CH₃ torsion in 3-methylindole: the A–E splitting

The CH₃ group of 3-methylindole (SMILES Cc1c[nH]c2ccccc12) turns about its C–C bond. In cm⁻¹, on 2π-periodic functions,

H = −5.37 d²/dφ² + V, V = 419(1 − cos 3φ)/2 − 18(1 − cos 6φ)/2.

V was fitted to MP2/def2-TZVP energies along a relaxed scan, and F = 5.37 comes from the reduced moment of inertia; the rounded numbers define H.

H mixes the waves exp(imφ) only within a class of m modulo 3. Let E_A and E_E be the lowest levels for m ≡ 0 and m ≡ 1, and bound δ = E_E − E_A. All claims are about this model, not about experiment.

Bounds, including derived ones, are rounded outwards (lower ones down, upper ones up). Widths, ratios and the difference of two Ritz values come from the printed numbers.

With c = cos 3φ, V = 191.5 − 209.5c + 18c² ≥ 0. The positive function exp(bc) has local energy Hψ/ψ = V + 48.33(bc − b²(1 − c²)). At b = 1.23 that is 118.3815 − 150.0541c + 91.11846c², least at c = 0.823, so by Barta's inequality both levels are at least 56.60.

In plane waves the diagonal is 5.37m² + 200.5, and m is coupled to m ± 3 by −104.75 and to m ± 6 by 4.5. For E_E keep the 5 waves m = −5, −2, 1, 4, 7, whose diagonal entries are 334.75, 221.98, 205.87, 286.42, 463.63. The lowest eigenvector of this block is about (0.217, 0.591, 0.688, 0.352, 0.085), and gives E_E ≤ 64.22.

Since V ≥ 0 and E_E ≤ 64.3, on the omitted waves H − E_E is at least the diagonal matrix 5.37m² − 64.3, which is 279.38 at m = −8, 472.7 at m = 10, 585.47 at m = −11 and 843.23 at m = 13, and larger beyond. Eliminating them (a Schur complement) therefore takes at most Σₘ H_am H_mb/(5.37m² − 64.3) from the block, as a matrix in a and b. The corners lose 104.75²/279.38 + 4.5²/585.47 = 39.309 at m = −5 and 104.75²/472.7 + 4.5²/843.23 = 23.237 at m = 7; the off-diagonal entries beside them lose −1.69 and −0.997, and the diagonal loses 0.0725 at m = −2 and 0.0428 at m = 4. With 62.40 subtracted from its diagonal, the lowered block has the positive pivots 233.0, 113.9, 50.70, 23.81, 0.039. So E_E ≥ 62.40.

Keeping more waves of least |m| in each class gives:

waves | E_A | E_E | δ | width/final δ | time
1 | ≤ 200.5 | ≤ 205.9 | no bound | – | 1 ms
3 | [35, 77] | [−25, 80] | [−102, 45] | 15000 | 9 ms
5 | [62.843, 63.780] | [62.40, 64.22] | [−1.4, 1.4] | 290 | 20 ms
7 | [63.1839, 63.1931] | [63.189, 63.215] | [−0.005, 0.032] | 3.8 | 30 ms
9 | [63.185963, 63.185982] | [63.195711, 63.195806] | [0.00972, 0.00985] | 0.013 | 50 ms
11 | [63.185966214, 63.185966216] | [63.195728106, 63.195728124] | [0.009761890, 0.009761910] | 2.0×10⁻⁶ | 60 ms

With 1 wave the omitted floor, 48.33 at |m| = 3, is not above the rounded upper bound 200.5, so E_A has no Schur bound. Barta's bound misses E_A by 6.6, or 680 times δ, and the Schur bound overtakes it with 5 waves. The two levels' brackets separate with 9 waves. The difference of two Ritz values is no bound: with 7 waves it is 0.022. For 3-methylindole the splitting is 292.65 to 292.66 MHz, 0.00182 of the free rotor's value 5.37 cm⁻¹.

Changing one thing at a time:

change | waves | E_A | δ | lower end/0.009761890
CD₃ (F = 2.72) | 15 | [45.353, 45.354] | [8.117×10⁻⁵, 8.118×10⁻⁵] | 0.00831
CT₃ (F = 1.84) | 17 | [37.426, 37.427] | [2.307×10⁻⁶, 2.308×10⁻⁶] | 0.000236
cos 6φ term dropped | 13 | [67.976, 67.977] | [0.00826761, 0.00826763] | 0.847
coefficient 419 lowered to 360 | 11 | [57.688, 57.689] | [0.02049, 0.02050] | 2.10
coefficient 419 raised to 480 | 13 | [68.445, 68.446] | [0.004737, 0.004738] | 0.485

Without the term in cos 6φ H is Mathieu's operator with q = 419/48.33 ≈ 8.66956. The deep-well formula 289.98·√(2/π)·q^(3/4)·exp(−4√q) gives 0.008971, which is 1.09 times the certified 0.00826761.

Gaps and ratios use the printed bounds unless stated. Intermediate decimals and uncertified values are each rounded from full precision. The final splitting is the row with 11 waves.